Counting the levels of a Green–Sellin–Zachor potential

In the continuum in three dimensions, H = −½∇² + V(r) in atomic units, with V(r) = −(1 + 30/(1 + 0.5(e^(2r) − 1)))/r. For E = −0.008, −0.014 and −3, limit the number N(ℓ) of levels below E with angular momentum ℓ, and the total Σ(2ℓ + 1)N(ℓ).

Limits and their constants are rounded outwards to the digits shown (lower ones down, upper ones up), before being turned into whole counts; bounds on q may have an extra margin. The tables' limits and the percentages come from the printed numbers.

In t = ln r, N(ℓ) counts the levels of −d²/dt² − q below −λ², where λ = ℓ + ½ and q = r²(E − V)/0.5. At E = −0.008, q = 2r(1 − 0.008r + 60/(1 + e^(2r))), which peaks at r ≈ 62 and vanishes at 125. As q ≤ 62.51 ≤ 8.5², only ℓ ≤ 7 can count (Hardy). Each nodal interval needs its own share of ∫q₊^p dt, where q₊ = max(q, 0) (Bargmann for p = 1, otherwise Glaser–Martin–Grosse–Thirring):
∫q₊ dt ≈ 166.59, times 1/2, gives N ≤ 83.30/λ
∫q₊² dt ≈ 5771.7, times 3/16, gives N ≤ 1083/λ³
∫q₊⁴ dt ≈ 1.4078×10⁷, times 945/8192, gives N ≤ 1624000/λ⁷
∫√q₊ dt ≈ 36.584, times 2/π, gives N ≤ 23.30, as V is monotonic (Calogero–Cohn)
Solvable wells in t, with y ∝ r^b, give both limits. Morse's c + A(2y − y²) has ⌈(√A − √(λ² − c))/|b| − ½⌉ levels. Pöschl and Teller's c + Ay/(1 + y)² has ⌈(√(A + b²/4) − 2√(λ² − c))/b − ½⌉ levels. A negative count means none. Interval arithmetic proves:
(a) Aimed at ℓ = 0, y = r/62 allows q ≥ 62(2y − y²), so N ≥ ⌈7.374 − λ⌉.
(b) Aimed at ℓ = 5, y = (r/55)^(5/2) allows q ≤ 21.31 + 180y/(1 + y)², so N ≤ ⌈4.890 − 4√(λ² − 21.31)/5⌉ for λ² > 21.31.
(c) Aimed at ℓ = 0, y = √(r/36) allows q ≤ 0.02 + 79(2y − y²), so N ≤ ⌈17.277 − 2√(λ² − 0.02)⌉.
The table has the three integral limits that depend on λ, which are to be rounded down, and the lettered ones, which are to be rounded up. Then come the range that all the limits prove, Calogero and Cohn's included, and the true N from a validated node count.
ℓ | p=1 | p=2 | p=4 | (a) | (b) | (c) | proved | N
0 | 166.6 | 8670 | 208000000 | 6.87 | none | 16.32 | 7–17 | 11
1 | 55.6 | 321 | 95100 | 5.87 | none | 14.30 | 6–15 | 10
2 | 33.4 | 69.4 | 2670 | 4.87 | none | 12.29 | 5–13 | 8
3 | 23.8 | 25.3 | 253 | 3.87 | none | 10.29 | 4–11 | 5
4 | 18.6 | 11.9 | 43.5 | 2.87 | none | 8.29 | 3–9 | 3
5 | 15.2 | 6.51 | 10.7 | 1.87 | 2.50 | 6.29 | 2–3 | 2
6 | 12.9 | 3.95 | 3.32 | 0.87 | 1.23 | 4.29 | 1–2 | 1
7 | 11.2 | 2.57 | 1.22 | −0.13 | 0.17 | 2.28 | 0–1 | 0
The total, 178, is bracketed by 7 + 18 + 25 + 28 + 27 + 22 + 13 = 140 and 17 + 45 + 65 + 77 + 81 + 33 + 26 + 15 = 359. For ℓ ≤ 7, Bargmann alone allows 1305, and all the integrals 587. Numerically, as λ rises from ½, N drops at λ ≈ 0.96, 1.64, 2.25, 2.55, 3.13, 3.41, 3.88, 4.41, 5.41, 6.41 and 7.41. These have Σλ ≈ 41.46 and Σλ³ ≈ 1076, which are 50% and 99% of their Lieb–Thirring limits, 83.30 and 1083.

At E = −0.014, q = r(2 − 0.028r + 120/(1 + e^(2r))), which peaks at r ≈ 36 and vanishes at 71.4. As q ≤ 35.72 ≤ 6.5², only ℓ ≤ 5 can count. The integrals are about 113.02, 2263.4, 1614200 and 30.529, so N ≤ 56.51/λ, 424.4/λ³, 186300/λ⁷ and 19.44.
(a) Aimed at ℓ = 4, y = r/36 allows q ≥ −1.41 + 37(2y − y²), so N ≥ ⌈5.582 − √(λ² + 1.41)⌉.
(b) Aimed at ℓ = 0, y = r/33 allows q ≥ 33(2y − y²), so N ≥ ⌈5.244 − λ⌉.
(c) Aimed at ℓ = 4, y = (r/33)³ allows q ≤ 18.02 + 76y/(1 + y)², so N ≤ ⌈2.449 − 2√(λ² − 18.02)/3⌉ for λ² > 18.02.
(d) Aimed at ℓ = 0, y = (r/33)^(2/3) allows q ≤ 0.02 + 160(2y − y²), so N ≤ ⌈18.474 − 3√(λ² − 0.02)/2⌉.
ℓ | p=1 | p=2 | p=4 | (a) | (b) | (c) | (d) | proved | N
0 | 113.1 | 3400 | 23900000 | 4.29 | 4.74 | none | 17.76 | 5–18 | 9
1 | 37.7 | 126 | 11000 | 3.66 | 3.74 | none | 16.24 | 4–17 | 8
2 | 22.7 | 27.2 | 306 | 2.81 | 2.74 | none | 14.74 | 3–15 | 6
3 | 16.2 | 9.90 | 28.96 | 1.88 | 1.74 | none | 13.23 | 2–9 | 3
4 | 12.6 | 4.66 | 4.99 | 0.92 | 0.74 | 1.46 | 11.73 | 1–2 | 1
5 | 10.3 | 2.56 | 1.23 | −0.05 | −0.26 | 0.12 | 10.23 | 0–1 | 0
The total, 93, is bracketed by 5 + 12 + 15 + 14 + 9 = 55 and 18 + 51 + 75 + 63 + 18 + 11 = 236.

At E = −3, q = 2r(1 − 3r + 60/(1 + e^(2r))), which peaks at r ≈ 0.56 and vanishes at 1.43. As q ≤ 15.78 ≤ 4.5², only ℓ ≤ 3 can count. The integrals are about 34.973, 374.26, 64518 and 13.507, so N ≤ 17.49/λ, 70.18/λ³, 7443/λ⁷ and 8.60.
(a) Aimed at ℓ = 2, y = r/0.56 allows q ≥ −0.23 + 16(2y − y²), so N ≥ ⌈3.500 − √(λ² + 0.23)⌉.
(b) Aimed at ℓ = 0, y = r/0.6 allows q ≥ 15(2y − y²), so N ≥ ⌈3.372 − λ⌉.
(c) Aimed at ℓ = 2, y = (r/0.48)² allows q ≤ 3.83 + 52y/(1 + y)², so N ≤ ⌈3.141 − √(λ² − 3.83)⌉ for λ² > 3.83.
(d) Aimed at ℓ = 0, y = (r/0.83)^(3/4) allows q ≤ 18(2y − y²), so N ≤ ⌈5.157 − 4λ/3⌉.
ℓ | p=1 | p=2 | p=4 | (a) | (b) | (c) | (d) | proved | N
0 | 34.98 | 562 | 953000 | 2.80 | 2.87 | none | 4.50 | 3–5 | 4
1 | 11.7 | 20.8 | 436 | 1.92 | 1.87 | none | 3.16 | 2–4 | 3
2 | 6.996 | 4.50 | 12.2 | 0.95 | 0.87 | 1.59 | 1.83 | 1–2 | 2
3 | 4.998 | 1.64 | 1.16 | −0.04 | −0.13 | 0.24 | 0.50 | 0–1 | 1
The total, 30, is bracketed by 3 + 6 + 5 = 14 and 5 + 12 + 10 + 7 = 34.